Proving the ground-state spin of a square-planar d⁵ complex as the crystal field varies

The cluster has seven orbitals and nine electrons, with model parameters in eV:
- ion A: orbitals xz, yz, xy, z² and x²−y² at ε = −17.6, with x²−y² raised by 2; U = 5, J = 0.8
- ligand L: orbitals z² and x²−y² at ε = 0; no interaction
Each atom has Σ εᵢnᵢ + U Σ nᵢ↑nᵢ↓, plus Kanamori's (U − 5J/2)nᵢnⱼ − 2J Sᵢ·Sⱼ + J(c†ᵢ↑c†ᵢ↓cⱼ↓cⱼ↑ + h.c.) for each pair of its orbitals. The hopping −t Σσ (c†ᵢσ cⱼσ + h.c.) has t = 1.5 for A(z²)–L(z²); t = 2.55 for A(x²−y²)–L(x²−y²). Ligand orbitals are named after the d orbitals whose symmetry they share.

Let H(λ) be this Hamiltonian with λ eV added to the levels of A(z²) and A(x²−y²). E(S) is the finite model's lowest energy with nine electrons and total spin S. Which spin is lowest at each point of 0.5 ≤ λ ≤ 2?

Lower bounds are rounded down, intervals where the spin is proved are rounded inwards, and those that contain a crossing outwards. Percentages come from the printed intervals.

Values on a grid prove nothing in between, but each E is a minimum of functions linear in λ, and so is concave. It therefore lies above the chord through any two lower bounds, between their points, and below the straight line ⟨H(λ)⟩ of any one trial state, whose slope is that state's occupation of the raised orbitals. The lower bounds below come from verified Cholesky factorizations (the numbers of multiplets are 490 for S = 1/2 and 224 for S = 3/2; 0.3 s in all), and the lines from the lowest state at each point, rounded upwards.

λ | E(1/2) ≥ | line above E(1/2) | E(3/2) ≥ | line above E(3/2) | other spins ≥
0.5 | −61.4675 | −62.098 + 1.2613λ | −62.0819 | −63.0152 + 1.8668λ | −61.1564
1.475 | −60.3250 | −61.922 + 1.0829λ | −60.3258 | −62.8881 + 1.7372λ | −58.8511
1.5 | −60.2980 | −61.9153 + 1.0783λ | −60.2824 | −62.8833 + 1.734λ | −58.7933
2 | −59.7814 | −61.7578 + 0.9883λ | −59.4312 | −62.7742 + 1.6716λ | −57.6482

The lines above E(3/2) from λ = 0.5 and 1.475 meet at λ ≈ 0.9807, at a height of −61.1844. The nearest rival chord, under E(1/2), is at −60.9042 there and clears both ends too, so S = 3/2 on that whole interval. Between λ = 2 and 1.5, the chord under E(3/2) minus the line −61.7578 + 0.9883λ above E(1/2) goes from 0.3500 to −0.00705, which gives S = 1/2 from 2 down to 1.510. The points were chosen one at a time, each near the middle of a long stretch that was still open. Using every interval's chords and the lines from its two ends, they decide this much:

point added | proved | share of the range left open
0.5 and 2 | S = 3/2 on (0.5, 1.36); S = 1/2 on (1.56, 2) | 13%
1.5 | S = 3/2 on (0.5, 1.472); S = 1/2 on (1.479, 2) | 0.47%
1.475 | S = 3/2 on (0.5, 1.47611); S = 1/2 on (1.47651, 2) | 0.027%

The quartet and the doublet cross somewhere in 1.47611 ≤ λ ≤ 1.47651. At λ = 1.475 their lines' slopes are 1.7372 and 1.0829, so raising λ favours the doublet.